Contact forces on a line: energy bounds for ABCD with masses 1 : 4 : 2 : 1

Particles on a continuous line, at zero total momentum, have H = Σpᵢ²/2mᵢ − Σgᵢⱼ δ(xᵢ − xⱼ), with ħ = 1, masses m_A = 1, m_B = 4, m_C = 2 and m_D = 1, and couplings g_AB = 4, g_AC = 1, g_AD = 4, g_BC = 4, g_BD = 0 and g_CD = 2. Bound the bottom E of the spectrum of ABCD, and test its stability.

Bounds given as decimals are rounded outwards (lower ones down, upper ones up), and decimal values of ε down. Percentages come from the printed numbers.

Pairs. If the kinetic energy is shared out as Σaᵢⱼpᵢⱼ², with pᵢⱼ conjugate to xᵢ − xⱼ, each attractive pair contributes at least −g²/4a. With μ the reduced mass, the naive a = 1/(6μ) drops the pairs' overall motion, and Hall and Post's a = (mᵢ + mⱼ)/(2μΣm) does not. Their optimized version also mixes spectators' momenta into each pᵢⱼ (particles are numbered alphabetically). Percentages are gaps to the best upper bound, relative to its size.
The attractive pairs AB, AC, AD, BC and CD get a = (5/24, 1/4, 1/3, 1/8, 1/4) and E ≥ −96/5 − 1 − 12 − 32 − 4 = −341/5 (138%), or a = (25/64, 9/32, 1/4, 9/32, 9/32) and E ≥ −256/25 − 8/9 − 16 − 128/9 − 32/9 = −3368/75 (56%). With p₁₂ = (p₁ − p₂)/2 − (8/23)p₃ − (31/276)p₄, p₁₃ = (p₁ − p₃)/2 − (16/85)p₂ − (4/85)p₄, p₁₄ = (p₁ − p₄)/2 + (7/40)p₂ + (37/260)p₃, p₂₃ = (p₂ − p₃)/2 + (8/37)p₁ + (15/148)p₄ and p₃₄ = (p₃ − p₄)/2 + (45/244)p₁ + (155/488)p₂, the shares can be a = (0.4633, 0.1297, 0.6369, 0.3406, 0.3116), rounded down, and E ≥ −31.80 (11%).

Orderings. Cut space into the orderings of the particles, and split each contact's g into shares y and y′ for the two orderings that meet there. In one ordering, give the particles numbers u that step up by y from left to right. Completing the squares |∂ᵢΨ + 2mᵢuᵢΨ|², with Σmu shifted to 0, absorbs those shares and leaves the energy ε = −2[Σmu² − (Σmu)²/Σm], so E ≥ min ε. One choice is y = g/2. Another is Barta's, 2mᵢuᵢ = −∂ᵢ ln ψ for ψ = exp(−Σκᵢⱼ|xᵢ − xⱼ|) with κ = μg, and then ε is ψ's local energy. Mirror images are counted together.
Here κ = 16/5 (AB), 2/3 (AC), 2 (AD), 16/3 (BC), 0 (BD) and 4/3 (CD).
ordering | ε for y = g/2 | 2mu from ψ | its ε
ABCD | −143/4 | −88/15, −32/15, 14/3, 10/3 | −259/9
ABDC | −12 | −88/15, −32/15, 2/3, 22/3 | −283/9
ACBD | −287/16 | −88/15, −6, 128/15, 10/3 | −613/15
ACDB | −87/16 | −88/15, −6, 10/3, 128/15 | −613/15
ADBC | −23 | −88/15, 2/3, −32/15, 22/3 | −283/9
ADCB | −48 | −88/15, 2/3, −10/3, 128/15 | −1319/45
BACD | −479/16 | −128/15, 8/15, 14/3, 10/3 | −911/45
BADC | −76 | −128/15, 8/15, 2/3, 22/3 | −1031/45
BCAD | −155/4 | −128/15, 10/3, 28/15, 10/3 | −863/45
BDAC | −83/4 | −128/15, −10/3, 68/15, 22/3 | −1727/45
CABD | −83/4 | −22/3, −68/15, 128/15, 10/3 | −1727/45
CBAD | −55 | −22/3, 32/15, 28/15, 10/3 | −959/45
Halving is limited by BADC, where u = (0, 2, 4, 5) and E ≥ −2[70 − 16²/8] = −76 (165%). Barta's choice is limited by ACBD, and gives E ≥ −613/15 (42%).

Best shares. Maximizing min ε, with y + y′ ≥ g at each contact, is a convex problem, whose solution is rounded here. The last column compares its multipliers with the orderings' probabilities in the best one-term trial state, each rounded so that they add up to 1.
ordering | y | ε | probability
ABCD | 2.19, 1.78, 0.45 | −28.98 | 0.137 / 0.131
ABDC | 2.55, 0.49, 1.55 | −29.12 | 0.068 / 0.067
ACBD | 1.1, 2.22, 0.5 | −29.09 | 0.121 / 0.102
ACDB | 1.22, 2.66, −0.5 | −29.06 | 0.047 / 0.042
ADBC | 3.02, −0.49, 2.05 | −29.04 | 0.102 / 0.097
ADCB | 2.67, −0.66, 1.95 | −28.98 | 0.079 / 0.079
BACD | 1.81, 0.71, 0.9 | −28.98 | 0.070 / 0.079
BADC | 1.45, 0.64, 1.1 | −29.05 | 0.039 / 0.041
BCAD | 2.04, 0.29, 1.33 | −28.95 | 0.093 / 0.114
BDAC | −0.58, 3.36, −0.22 | −28.95 | 0.035 / 0.032
CABD | −0.1, 2.71, 0.58 | −29.11 | 0.087 / 0.075
CBAD | 1.96, 1.29, 0.98 | −28.97 | 0.122 / 0.141
So E ≥ −29.12, and with six decimals in y, E ≥ −29.02 (1.1%, 0.06 s).

Upper bounds. The state exp(−Σ c × gap between neighbours) is continuous if each rate c depends only on the two groups that the gap separates, and an ordering then has weight Π1/c, as does its mirror image.
Barta's ψ has c = 88/15 (A|BCD), 128/15 (B|ACD), 22/3 (C|ABD), 10/3 (D|ABC), 8 (AB|CD), 178/15 (AC|BD) and 26/5 (AD|BC), and the weighted mean of its ε gives E ≤ −28.11. Rates (5.5, 9.1, 7.4, 3.8, 8.5, 11, 5.9) give −28.51, and a sum of six such terms gives −28.71 (3.2 s).

Result. The same method bounds the fragments, whose energies are the break-up thresholds. For the whole cluster, −29.02 ≤ E ≤ −28.71. The thresholds obey E(ABC) ≥ −19.64, E(BC) + E(AD) ≥ −14.67, E(BCD) ≥ −12.32 and E(ABD) ≥ −11.67, and the rest are no lower than the last, so ABCD is stable by at least 9.0.